Three electrons in a triple well, in one dimension

Three electrons (ħ = m = 1) move in the continuum on the whole line, in the potential v(x) = −7 exp(−(x + 2.5)²) − 6.5 exp(−(x − 0.5)²) − 6 exp(−(x − 2.5)²). They have the softened Coulomb repulsion w(r) = 1/√(r² + 0.25). E is the lowest doublet, and E′ the lowest quartet.

Bounds, including those on v, orbital energies and Onsager's cost, are rounded outwards (lower ones down, upper ones up). Gaps and the percentage recovered come from the printed numbers.

Cutting the line at ±6 with Neumann conditions can only lower E, and v ≥ −0.001 outside. With one, two or three electrons out there, their repulsion dropped and the rest bounded as below, the energy is at least −10.380 − 0.001 = −10.381, −5.351 − 2 × 0.001 = −5.353 or −3 × 0.001 = −0.003. So a lower bound for |x| < 6 holds on the whole line, up to −10.381.

Inside the cuts, orbitals 1 to 4 have energies of at least −5.351, −5.324, −4.682, −2.936. Dropping w gives E ≥ −2 × 5.351 − 5.324 = −16.026.

Onsager: w is positive definite, so the three electrons with countercharges 0.9, 0.9 and 0.7 at −2.5, 0.5 and 2.5 have energy ≥ 0, self-terms included. In place of their repulsion, v gains 0.9w(|x + 2.5|) + 0.9w(|x − 0.5|) + 0.7w(|x − 2.5|), at a cost of ½(3 + 0.9² + 0.9² + 0.7²)w(0) + 0.63w(2) + 0.81w(3) + 0.63w(5) ≤ 5.808. The new levels inside the cuts give E ≥ −2 × 3.400 − 3.365 − 5.808 = −15.973, recovering 3% of w's effect (about 1.57).

A preliminary trial state gives E ≤ −14.45. Bazley's inequality w ≥ P[P(w + c)⁻¹P]⁻¹P − c holds for any projection P and shift c > 0. If P keeps the orbital products with energy under the cutoff −14.45 + 3c, all others stay at or above −14.45, and a finite matrix gives the bound. Projected singly, the pairs in the orbitals (1,1,2), even or odd under exchange, would trade means for harmonic means:
pair | number | ⟨w⟩ | 1/⟨1/(w + 0.3)⟩ − 0.3
(1,1) even | 1 | 1.098 | 0.846
(1,2) odd | 1.5 | 0.433 − 0.133 ≈ 0.300 | 0.291
(1,2) even | 0.5 | 0.433 + 0.133 ≈ 0.566 | 0.397
First order is about −16.026 + 1.098 + 1.5 × 0.300 + 0.5 × 0.566 ≈ −14.195. The cutoff −13.55 keeps twelve doublets and gives −14.478. The best trial state's main configurations in the first eight orbitals have these uncertified weights.
orbitals | energy | in that matrix's lowest state | in the best trial state
(1,1,2) | −2 × 5.351 − 5.324 = −16.026 | 0.7452 | 0.7212
(1,2,3) | −5.351 − 5.324 − 4.682 = −15.357 | 0.1380 | 0.1530
(2,3,3) | −5.324 − 2 × 4.682 = −14.688 | 0.0499 | 0.0552
(1,2,2) | −5.351 − 2 × 5.324 = −15.999 | 0.0487 | 0.0479
(1,2,4) | −5.351 − 5.324 − 2.936 = −13.611 | 0.0057 | 0.0071
(1,1,3) | −2 × 5.351 − 4.682 = −15.384 | 0.0040 | 0.0046
(1,3,3) | −5.351 − 2 × 4.682 = −14.715 | 0.0039 | 0.0044
all others | – | 0.0046 | 0.0066

Rayleigh–Ritz with walls at ±6 gives upper bounds, and gaps are relative to w's effect, 1.57.
c | cutoff | Neumann states | lower | upper | gap | time
0.3 | −13.55 | 12 | −14.478 | −14.450 | 1.8% | 30 ms
1 | −11.45 | 34 | −14.464 | −14.453 | 0.70% | 40 ms
2 | −8.45 | 113 | −14.4584 | −14.4565 | 0.12% | 40 ms
3 | −5.45 | 283 | −14.45762 | −14.45683 | 0.050% | 70 ms
5 | 0.55 | 907 | −14.45721 | −14.45701 | 0.013% | 0.48 s
With fewer states, Neumann cuts at ±3 give −15.518 inside but only −16.847 outside, and walls there give −13.180. Neumann cuts at ±4 give −14.475 inside and −11.129 outside, and walls there give −14.441. Altogether −14.45721 ≤ E ≤ −14.45701.

The same method encloses the other state.
state | bound without w (inside the cuts) | main orbitals and weight | lower | upper | minus E
lowest quartet | −15.357 | (1,2,3), 99% | −14.217406 | −14.217378 | [0.239604, 0.239832]

Other repulsions give:
w | E | E′ − E
0.1/√(r² + 0.25) | [−15.84464, −15.84456] | [0.60467, 0.60476]
0.25/√(r² + 0.25) | [−15.58574, −15.58544] | [0.51826, 0.51858]
0.5/√(r² + 0.25) | [−15.18080, −15.18012] | [0.39864, 0.39937]
1.5/√(r² + 0.25) | [−13.81351, −13.81302] | [0.15078, 0.15138]